CH₃ torsion in fluoro(methoxy)methane: the A–E splitting

The CH₃ group of fluoro(methoxy)methane (SMILES COCF), with the dihedral F–C–O–C near 70°, turns about its C–O bond. In cm⁻¹, on 2π-periodic functions,

H = −5.56 d²/dφ² + V, V = 569(1 − cos 3φ)/2 − 10(1 − cos 6φ)/2.

V was fitted to MP2/def2-TZVPP energies along a relaxed scan, and F = 5.56 comes from the reduced moment of inertia; the rounded numbers define H.

H mixes the waves exp(imφ) only within a class of m modulo 3. Let E_A and E_E be the lowest levels for m ≡ 0 and m ≡ 1, and bound δ = E_E − E_A. All claims are about this model, not about experiment.

Bounds, including derived ones, are rounded outwards (lower ones down, upper ones up). Widths, ratios and the difference of two Ritz values come from the printed numbers.

With c = cos 3φ, V = 274.5 − 284.5c + 10c² ≥ 0. The positive function exp(bc) has local energy Hψ/ψ = V + 50.04(bc − b²(1 − c²)). At b = 1.5 that is 161.91 − 209.44c + 122.59c², least at c = 0.854, so by Barta's inequality both levels are at least 72.45.

In plane waves the diagonal is 5.56m² + 279.5, and m is coupled to m ± 3 by −142.25 and to m ± 6 by 2.5. For E_E keep the 5 waves m = −5, −2, 1, 4, 7, whose diagonal entries are 418.5, 301.74, 285.06, 368.46, 551.94. The lowest eigenvector of this block is about (0.240, 0.582, 0.668, 0.381, 0.112), and gives E_E ≤ 81.30.

Since V ≥ 0 and E_E ≤ 81.3, on the omitted waves H − E_E is at least the diagonal matrix 5.56m² − 81.3, which is 274.54 at m = −8, 474.7 at m = 10, 591.46 at m = −11 and 858.34 at m = 13, and larger beyond. Eliminating them (a Schur complement) therefore takes at most Σₘ H_am H_mb/(5.56m² − 81.3) from the block, as a matrix in a and b. The corners lose 142.25²/274.54 + 2.5²/591.46 = 73.716 at m = −5 and 142.25²/474.7 + 2.5²/858.34 = 42.634 at m = 7; the off-diagonal entries beside them lose −1.30 and −0.749, and the diagonal loses 0.0228 at m = −2 and 0.0132 at m = 4. With 75.81 subtracted from its diagonal, the lowered block has the positive pivots 269.0, 152.0, 78.58, 43.40, 0.64. So E_E ≥ 75.81.

Keeping more waves of least |m| in each class gives:

waves | E_A | E_E | δ | width/final δ | time
1 | ≤ 279.5 | ≤ 285.1 | no bound | – | 1 ms
3 | [−10, 103] | [−346, 107] | [−449, 117] | 270000 | 8 ms
5 | [77.28, 80.50] | [75.81, 81.30] | [−4.7, 4.1] | 4200 | 20 ms
7 | [78.709, 78.780] | [78.68, 78.83] | [−0.10, 0.13] | 110 | 30 ms
9 | [78.72935, 78.73003] | [78.7311, 78.7330] | [0.0010, 0.0037] | 1.3 | 40 ms
11 | [78.7294790, 78.7294819] | [78.7315681, 78.7315780] | [0.002086, 0.002099] | 0.0062 | 60 ms
13 | [78.729479452, 78.729479458] | [78.731569617, 78.731569641] | [0.002090159, 0.002090189] | 1.4×10⁻⁵ | 90 ms

With 1 wave the omitted floor, 50.04 at |m| = 3, is not above the rounded upper bound 279.5, so E_A has no Schur bound. Barta's bound misses E_A by 6.3, or 3000 times δ, and the Schur bound overtakes it with 5 waves. The two levels' brackets separate with 9 waves. The difference of two Ritz values is no bound: with 7 waves it is 0.050. For fluoro(methoxy)methane the splitting is 62.661 to 62.663 MHz, 0.000376 of the free rotor's value 5.56 cm⁻¹.

Changing one thing at a time:

change | waves | E_A | δ | lower end/0.002090159
CD₃ (F = 2.96) | 17 | [57.992, 57.993] | [1.299×10⁻⁵, 1.300×10⁻⁵] | 0.00621
CT₃ (F = 2.09) | 19 | [48.922, 48.923] | [3.722×10⁻⁷, 3.723×10⁻⁷] | 0.000178
cos 6φ term dropped | 13 | [81.109, 81.110] | [0.00191789, 0.00191803] | 0.918
coefficient 569 lowered to 480 | 13 | [71.674, 71.675] | [0.005499, 0.005500] | 2.63
coefficient 569 raised to 650 | 15 | [84.666, 84.667] | [0.0009156, 0.0009157] | 0.438

Without the term in cos 6φ H is Mathieu's operator with q = 569/50.04 ≈ 11.3709. The deep-well formula 300.24·√(2/π)·q^(3/4)·exp(−4√q) gives 0.002058, which is 1.07 times the certified 0.00191789.

Gaps and ratios use the printed bounds unless stated. Intermediate decimals and uncertified values are each rounded from full precision. The final splitting is the row with 13 waves.